Classical spins with pseudo-dipolar, Dzyaloshinskii–Moriya and compass terms on the bcc lattice, with J₁, P₁, D₁ and K₂

The infinite bcc lattice consists of the integer points (x, y, z) with all three coordinates even or all odd, with metric R² = x² + y² + z². Each site has a classical unit vector S in three dimensions, and each pair of class 1 has the energy J₁ S·S′ + P₁(n·S)(n·S′) + D₁ n·(S×S′) and each pair of class 2 has the energy K₂(n·S)(n·S′). For the separation (x, y, z) from S to S′, n is the shortest integer vector along it.

class | R² | example | pairs per site
1 | 3 | (0,0,0) to (1,1,1) | 4
2 | 4 | (0,0,0) to (2,0,0) | 3

Bound the ground-state energy per site, E₀, for (J₁, P₁, D₁, K₂) = (6, 3, −4, −3), (6, −3, 2, 2), (−1, 1, 5, −3) and (−6, 1, −2, −3).

Decimal bounds are rounded outwards (lower ones down, upper ones up). Gaps come from the printed bounds.

The Luttinger–Tisza method relaxes |S| = 1 on every site to ⟨|S|²⟩ = 1 on average. The energy is then a quadratic form in Fourier modes, so E₀ ≥ min λ(k), where λ is the lowest eigenvalue of Λ = ½ Σ M e^(ik·r), summed over the separations r, with M the matrix of a bond S·MS′. Here k·r = ux + vy + wz. The nonzero upper entries are
Λ(x,x) = 4J₁ cos u cos v cos w + 4P₁ cos u cos v cos w + K₂ cos 2u
Λ(x,y) = −4P₁ sin u sin v cos w + 4D₁ i cos u cos v sin w
Λ(x,z) = −4P₁ sin u cos v sin w − 4D₁ i cos u sin v cos w
Λ(y,y) = 4J₁ cos u cos v cos w + 4P₁ cos u cos v cos w + K₂ cos 2v
Λ(y,z) = −4P₁ cos u sin v sin w + 4D₁ i sin u cos v cos w
Λ(z,z) = 4J₁ cos u cos v cos w + 4P₁ cos u cos v cos w + K₂ cos 2w

Symmetric points of the zone, with some exact eigenvalues, are:
k₁ = (0°, 0°, 0°): 4J₁ + 4P₁ + K₂ (×3)
k₂ = (180°, 0°, 0°): K₂ − 4J₁ − 4P₁ (×3)
k₃ = (90°, 90°, 0°): −4P₁ − K₂, K₂, 4P₁ − K₂
k₄ = (90°, 90°, 90°): −K₂ (×3)

For (6, 3, −4, −3), the largest singular value of M is 15 in class 1 and 3 in class 2, so term by term E₀ ≥ −4·15 − 3·3 = −69.
In floating point, λ = 33, −39, −9, 3 at the symmetric points. The least found is −42.5286, at k = (166°, 14°, 14°). A grid of N steps along each reciprocal period misses at most B(2π/N)²/8, where B sums bounds on Λ's second derivatives in those phases. With B = 111, the grids N = 8, 64, 8192 (refined only where needed, in interval arithmetic) have the least λ = −42.1793, −42.5158, −42.5285, and so prove E₀ ≥ −50.8, −42.65, −42.5286, in 4 s.
Coplanar spins, optimized in the 7-site cell with periods (2,0,0), (0,2,0), (1,1,7) (directions not listed), have energies per site, coupling by coupling, of (−21.6233, −10.8116, −6.9421, −3) and E ≤ −42.3770. Coplanar spins at azimuth k·r on the site at r, with k = (166°, 14°, 14°), all at polar angle 90° (as whenever none is given), turning right-handedly about (1,−1,−1) and averaged over a common phase, have energies (−21.9242, −11.6435, −6.3120, −2.6488) and E ≤ −42.5285. So −42.5286 ≤ E₀ ≤ −42.5285. Relative to the size of the upper bound, the gaps were 62% (terms) and 0.00024% (Luttinger–Tisza, all from the grid and rounding).

For (6, −3, 2, 2), the largest singular value of M is √48 in class 1 and 2 in class 2, so term by term E₀ ≥ −4·√48 − 3·2 ≥ −33.72.
Here λ = 14, −10, −14, −2 at the symmetric points. The least found is −14, at k₃. With B = 60, the grids N = 8, 64, 8192 each have the least λ = −14, and so prove E₀ ≥ −18.7, −14.073, −14.0001, in 0.9 s.
Collinear spins with periods (1,1,1), (1,−1,1), (2,0,−2), pointing along [−1,0,−1] at (0,0,0); [1,0,1] at (2,0,0), have energies (0, −12, 0, −2) and E = −14. So −14.0001 ≤ E₀ ≤ −14. The gaps were 141% (terms) and 0.00071% (Luttinger–Tisza, all from the grid and rounding).

For (−1, 1, 5, −3), the largest singular value of M is √76 in class 1 and 3 in class 2, so term by term E₀ ≥ −4·√76 − 3·3 ≥ −43.88.
Here λ = −3, −3, −3, 3 at the symmetric points. The least found is −23, at k = (90°, 0°, 0°). With B = 69, the grids N = 8, 64, 8192 each have the least λ = −23, and so prove E₀ ≥ −28.4, −23.084, −23.0001, in 0.5 s.
Coplanar spins with periods (2,0,0), (0,2,0), (0,0,4), pointing along [0,−1,0] at (0,0,0); [0,1,0] at (0,0,2); [−1,0,0] at (1,1,1); [1,0,0] at (1,1,3), have energies (0, 0, −20, −3) and E = −23. So −23.0001 ≤ E₀ ≤ −23. The gaps were 91% (terms) and 0.00043% (Luttinger–Tisza, all from the grid and rounding).

For (−6, 1, −2, −3), the largest singular value of M is √48 in class 1 and 3 in class 2, so term by term E₀ ≥ −4·√48 − 3·3 ≥ −36.72.
Here λ = −23, 17, −3, 3 at the symmetric points. The least found is −24.5407, at k = (21.8°, 0°, 0°). With B = 63, the grids N = 8, 64, 8192 have the least λ = −23.4053, −24.53906, −24.54066, and so prove E₀ ≥ −28.3, −24.615, −24.5407, in 0.4 s.
Coplanar spins, optimized in the 8-site cell with periods (1,1,1), (1,−1,1), (8,0,−8) (directions not listed), have energies (−20.46976, 3.68765, −3.99251, −2.58597) and E ≤ −23.3605. Coplanar spins with k = (21.8°, 0°, 0°), turning right-handedly about (1,0,0) and averaged over a common phase, have energies (−22.28366, 3.71394, −2.97094, −3) and E ≤ −24.5406. So −24.5407 ≤ E₀ ≤ −24.5406. The gaps were 50% (terms) and 0.00041% (Luttinger–Tisza, all from the grid and rounding).